Weighted clusters for the transverse-field Ising antiferromagnet on a partly triangle-decorated star lattice, J = (1, 0.4, 0.5), h = 0.4

Spins 1/2 with Pauli matrices X, Y, Z sit on the infinite star lattice with an extra site joined to both ends of each bond of one kind. Its 2D cell has nine sites (A1 to A6, B1 to B3), and A6(0,−1) is A6 shifted by (0,−1) cells. Each cell's 15 bonds form three symmetry classes:
class 1, J₁ = 1: A1–A2, A1–A3, A2–A3, A4–A5, A4–A6, A5–A6 (original bonds, making triangles)
class 2, J₂ = 0.4: A1–A6(0,−1), A2–A5(−1,0), A3–A4 (original bonds, making dimers)
class 3, J₃ = 0.5: A1–B2, A2–B3(−1,0), A3–B1, A4–B1, A5–B3, A6–B2(0,1) (making three-site paths)
H = Σ J ZᵢZⱼ − h Σ Xᵢ counts each bond once, with h = 0.4. Bound the ground-state energy per site, e.

Bounds are rounded outwards (lower ones down, upper ones up). Gaps and percentages come from the printed numbers.

Let z₁, z₂, z₃ be the means of ⟨ZZ⟩ over each class and x(A), x(B) those of ⟨X⟩ over each letter's sites. Then e = (2/3)z₁ + (2/15)z₂ + (1/3)z₃ − (4/15)x(A) − (2/15)x(B). A site's X term anticommutes with its half of its bonds, of norm 1.45 at an A site and 0.5 at a B site. Their squares add, so e ≥ −(2/3)√(0.4² + 1.45²) − (1/3)√(0.4² + 0.5²) ≥ −1.2163.

Any state bounds e from above. These repeat a unit along the given cell vectors, perhaps with commuting or disjoint gates on top, so that interval arithmetic can evaluate them on the infinite lattice.
optimized unit | repeated by | e ≤
nine unentangled spins | (1,0) (0,1) | −0.5677
nine spins with 15 commuting gates exp(−iθSᶻSᶻ), one a bond, in local axes | (1,0) (0,1) | −0.6183
one 16-site and one 11-site cluster | (1,1) (1,−2) | −0.6257
one 14-site and one 13-site cluster joined by five 3-site gates | (1,0) (1,−3) | −0.6425

For Anderson's cluster bound, spread one cell's total couplings, 6 for z₁, 1.2 for z₂, 3 for z₃, −2.4 for x(A) and −1.2 for x(B), over the matching terms in a cluster, to make an operator W. Averaged over its symmetry copies, ⟨W⟩ = 9e in the ground state, so e ≥ λ/9 for its lowest eigenvalue λ. The weights can be tuned, and other terms added with weights that cancel over equivalent places, since neither changes that average. These are five of 33 clusters tried with tuned weights, each the best trade-off of bound and simplicity in its size range, except IV, picked as a weaker contrast:
I, A1 with its four neighbours: A1, A6(0,−1), B2, A2, A3
II, B1 with its two neighbours and four further sites: B1, A3, A4, A1, A2, A5, A6
III, a class-1 triangle with its six neighbours: A1, A2, A3, A4, A5(−1,0), A6(0,−1), B1, B2, B3(−1,0)
IV, B1 with its two neighbours and eight further sites: B1, A3, A4, A1, A2, A5, A6, A1(0,1), A2(1,0), A5(−1,0), A6(0,−1)
V, A1 with its four neighbours and eight further sites: A1, A6(0,−1), B2, A2, A3, A4, A5(−1,0), B1, B3(−1,0), A4(0,−1), A5(0,−1), B1(0,−1), B3(0,−1)

The table has certified lower bounds on e, with the number of free weights in brackets. The gap is from a row's best bound to the best trial state's energy, relative to that energy's magnitude, 0.6425.
cluster | sites | bonds by class | equal weights | tuned weights | added pair terms | added three-site terms | gap | seconds
I | 5 | 3+1+2 | −0.6669 | −0.6518 (4) | −0.6475 (8) | −0.6471 (12) | 0.72% | 0.1
II | 7 | 6+1+2 | −0.6614 | −0.6470 (2) | −0.6460 (4) | −0.6459 (6) | 0.53% | 0.4
III | 9 | 3+3+6 | −0.6693 | −0.6448 (2) | −0.6439 (4) | −0.6439 (6) | 0.22% | 0.4
IV | 11 | 6+5+2 | −0.7757 | −0.6468 (4) | −0.6452 (17) | −0.6448 (63) | 0.36% | 26
V | 13 | 6+3+8 | −0.6746 | −0.6443 (14) | −0.6434 (81) | not run | 0.14% | 71
On V, tuned weights close 94% of the gap from −0.6746 and added pair terms 2.8%.

Number the sites of III from 1 to 9. Each row's terms share its weight evenly.
for | terms | equal weight | mean in a ground state of that W | tuned weight
z₁ | 1–2, 1–3, 2–3 | 6 | −0.327 | 6
z₂ | 1–6, 2–5, 3–4 | 1.2 | −0.138 | 1.2
z₃ | 1–8, 2–9, 3–7 | 1.5 | −0.376 | 1.8
z₃ | 4–7, 5–9, 6–8 | 1.5 | −0.290 | 1.2
x(A) | 1, 2, 3 | −1.2 | 0.667 | −2.4
x(A) | 4, 5, 6 | −1.2 | 0.910 | 0
x(B) | 7, 8, 9 | −1.2 | 0.838 | −1.2
Equal weights let x(A) be 0.667 on site 1 but 0.910 on the equivalent site 4. Tuning gives these two terms the weights −0.80 and 0, and both means become 0.723 in a mixture of the tuned W's lowest states. With these rounded weights, interval Cholesky factorization proves W ≥ −5.8030, so e ≥ −0.6448.

That optimum still tells apart operators that the lattice makes equivalent. Added terms equalize the set below, the best of up to four tried, using one of the two further free weights.
added terms | mean beforehand | weight
Y₁Y₈, Y₂Y₉, Y₃Y₇ | 0.296 | −0.19
Y₄Y₇, Y₅Y₉, Y₆Y₈ | 0.372 | 0.19
The seven earlier weights are now 6, 1.2, 1.66, 1.34, −2.27, −0.13, −1.2. With this rounding, W ≥ −5.7954, so e ≥ −0.6440, a gain of 0.0008. The table's −0.6439 comes from a separate certificate, with all four free weights tuned to seven decimals.

The best lower bound is the table's entry for V with added pair terms, whose certificate isn't printed. So −0.6434 ≤ e ≤ −0.6425. Diagonalizing 9 sites with periods (1,0) (0,1) gives an uncertified −0.6438, which the lower bound rules out for the infinite lattice.

Retuning cluster III, without added terms, at other values of h gives these bounds, beside some of its uncertified means:
h | e ≥ | x(A) | x(B)
0 | −0.4223 | 0.00 | 0.00
0.2 | −0.5030 | 0.63 | 0.65
0.6 | −0.8044 | 0.79 | 0.91
0.8 | −0.9745 | 0.84 | 0.94
1.2 | −1.3341 | 0.90 | 0.97
Used as a trial state at another h, the original ground state has energy e + (−(2/3)x(A) − (1/3)x(B))(h − 0.4), which can't be below that row's bound. Since e ≤ −0.6425, h = 0.6 gives (2/3)x(A) + (1/3)x(B) ≤ (−0.8044 + 0.6425)/(−0.2) ≤ 0.810 and h = 0.2 gives (2/3)x(A) + (1/3)x(B) ≥ (−0.5030 + 0.6425)/0.2 ≥ 0.697.